The 4fδ level of Li²⁺ beside an antiproton at R = 6 bohr

An electron in ℝ³ has H = −½Δ − 3/r_A + 1/r_B in atomic units, with A and B fixed 6 apart. In ξ = (r_A+r_B)/6 and η = (r_B−r_A)/6, 4fδ has axial angular momentum m = 2, no node in ξ and one node in η. We enclose the 4fδ eigenvalue E.

Bounds are rounded outwards (lower ones down, upper ones up). Gaps and percentages come from the printed numbers, unless stated otherwise.

At R = 0 the level is the 4f state of charge 2, at −1/8. At large R, 4fδ becomes A's n = 4 parabolic state with n₁ = 0, n₂ = 1, at −9/32.

With E = −(1/18)p², 2r_Ar_B(H−E) splits into
X = −∂(ξ²−1)∂ + 4/(ξ²−1) + p²(ξ²−1) − 12ξ on ξ > 1 and Y = −∂(1−η²)∂ + 4/(1−η²) + p²(1−η²) − 24η on |η| < 1.
Let α be X's lowest eigenvalue, and β Y's second. Both grow with p, and they cancel at the p of 4fδ. So any p and λ with α ≥ λ ≥ −β prove E ≥ −(1/18)p², and the reverse inequalities prove the reverse.

For a lower bound take p = 1.635 and λ = −10.95, and put ν = 12/2p = 400/109 and x = 3.27(ξ−1). Expand in Laguerre functions, f = x e^(−x/2) Σ cₖLₖ⁽²⁾(x), whose squared norms go as the binomials C(k+2,2). X is the diagonal 6.54(k+3/2) − ν(ν−1) − 12, plus D†D with D = x d/dx + x/2 − 291/109, minus 6.54/(x+6.54). D†D is a sum of squares that link neighbouring k. The last term is −1 plus more squares, since f²x/(x+6.54) is the minimum of (f−d)² + xd²/6.54 over a second series d with coefficients dₖ. Dropping the squares that reach k ≥ 2 can only lower X + 10.95. It leaves a diagonal tail ≥ 11.0 and this form, exact in the proof and rounded here:
−2.037c₀² + 13.51c₁² + (1.670c₀ + 3c₁)² + (c₀ − d₀)² + 3(c₁ − d₁)² + 0.4587(d₀ − d₁)².
Gaussian elimination, here and below on the exact form, gives the pivots 1.46 (d₀), 1.07 (c₀), 3.22 (d₁), 1.24 (c₁). Each negative one counts an eigenvalue under λ, and with no negative pivot, α ≥ −10.95.

On series Σ (2l+1)uₗPₗ⁽²⁾(η) of associated Legendre functions, Y − 10.95 has the form Σ C(l+2,4)[(2l+1)(l²+l−34.95)uₗ² + 24(l+3)(uₗ−uₗ₊₁)² + 2.673225(l+3)(l+4)(uₗ−uₗ₊₂)²/(2l+3)]. Dropping the squares that reach l ≥ 9 leaves a tail ≥ 55.05 and this symmetric 7×7 band matrix:
l | diagonal | to l+1 | to l+2 | pivot
2 | −13.29 | −120 | −11.46 | −13.3
3 | 99.13 | −720 | −62.38 | 1182
4 | 1437 | −2520 | −204.1 | 1126
5 | 7915 | −6720 | −518.2 | 2124
6 | 29582 | −15120 | −1123 | 5250
7 | 85663 | −30240 | – | 31309
8 | 163631 | – | – | 126797
With one negative pivot, β ≥ 10.95 and E ≥ −(1/18)(1.635)² ≥ −0.1486.

For an upper bound keep every square, but set the coefficients with k ≥ 2 or l ≥ 9 to zero, which can only raise α and β. At p = 1.62, λ = −11 and ν = 100/27, X + 11 gives
−2.294c₀² + 12.56c₁² + (1.704c₀ + 3c₁)² + 3(0.7037c₁)² + (c₀ − d₀)² + 3(c₁ − d₁)² + 0.4630(d₀ − d₁)² + 1.852d₁²,
which is about −1.7 at (d₀, c₀, d₁, c₁) = (3, 5, 0, −1), so α < −11. Y − 11 gives Σ C(l+2,4)[(2l+1)(l²+l−35)uₗ² + 24(l+3)(uₗ−uₗ₊₁)² + 2.6244(l+3)(l+4)(uₗ−uₗ₊₂)²/(2l+3)]:
l | diagonal | to l+1 | to l+2 | pivot
2 | −13.75 | −120 | −11.25 | −13.8
3 | 96.24 | −720 | −61.24 | 1143
4 | 1427 | −2520 | −200.4 | 1098
5 | 7885 | −6720 | −508.7 | 1942
6 | 29513 | −15120 | −1102 | 2886
7 | 87698 | −30240 | – | −12603
8 | 222701 | – | – | 329345
With 2 negative pivots, β < 11 and E < −0.1458.

Keeping N Laguerre and L Legendre terms, and tuning p, gives these bounds on E. The spreads are the distances between the two bounds on α, and on β, at the true p.
N | L | α spread | β spread | lower | upper | gap/(−E) | time
0 | 0 | – | – | −1.01 | none | – | 7 ms
2 | 3 | 0.06 | 8 | −0.223 | −0.119 | 71% | 7 ms
2 | 5 | 0.06 | 1 | −0.161 | −0.145 | 11% | 9 ms
2 | 7 | 0.06 | 0.006 | −0.14748 | −0.14681 | 0.46% | 7 ms
3 | 7 | 0.0001 | 0.006 | −0.147081 | −0.147017 | 0.044% | 8 ms
3 | 9 | 0.0001 | 7×10⁻⁶ | −0.1470222 | −0.1470209 | 0.00088% | 8 ms
4 | 9 | 3×10⁻⁶ | 7×10⁻⁶ | −0.147021432 | −0.147021336 | 6.5×10⁻⁵% | 7 ms
5 | 11 | 1×10⁻⁷ | 2×10⁻⁹ | −0.1470213492 | −0.1470213479 | 8.8×10⁻⁷% | 7 ms
The first row, with no squares, solves 6p + 6/p − 36/p² = 25. With long cuts but one whole group of squares omitted, the bound is −0.590 without 24(1−η) (301% too low), −0.172 without p²(1−η²) (17% too low), −0.163 without D†D (11% too low) and −0.1507 without the differences of the dₖ (2.5% too low).

Uncertified, the eigenfunctions of X and Y for 4fδ have ⟨ξ⟩ = 2.341, ⟨ξ²⟩ = 5.979, ⟨η⟩ = 0.308 and ⟨η²⟩ = 0.257. So ⟨1/r_A⟩ = (1/3)(2.341 + 0.308)/(5.979 − 0.257) = 0.154, ⟨1/r_B⟩ = (1/3)(2.341 − 0.308)/(5.979 − 0.257) = 0.118. Their unrounded values give ⟨−½Δ⟩ = 0.197 and, by the virial theorem, dE/dR = −0.0084.

Going through the united atom's n = 4 shell, cuts that reach a gap of 0.01% before rounding give:
level | ξ, η nodes | p | N | L | E
4sσ | 3, 0 | 1.9 | 8 | 8 | [−0.20004, −0.20002]
4pσ | 2, 1 | 1.8 | 5 | 9 | [−0.17877, −0.17875]
4pπ | 2, 0 | 1.9 | 6 | 7 | [−0.19061, −0.19058]
4dσ | 1, 2 | 1.6 | 4 | 10 | [−0.13936, −0.13935]
4dπ | 1, 1 | 1.7 | 3 | 8 | [−0.16308, −0.16306]
4dδ | 1, 0 | 1.8 | 4 | 7 | [−0.17837, −0.17835]
4fσ | 0, 3 | 1.3 | 5 | 10 | [−0.099986, −0.099981]
4fπ | 0, 2 | 1.5 | 4 | 9 | [−0.12500, −0.12498]
4fδ | 0, 1 | 1.6 | 3 | 8 | [−0.14703, −0.14702]
4fφ | 0, 0 | 1.7 | 2 | 7 | [−0.16382, −0.16381]
This proves 4sσ < 4pπ < 4pσ < 4dδ < 4fφ < 4dπ < 4fδ < 4dσ < 4fπ < 4fσ.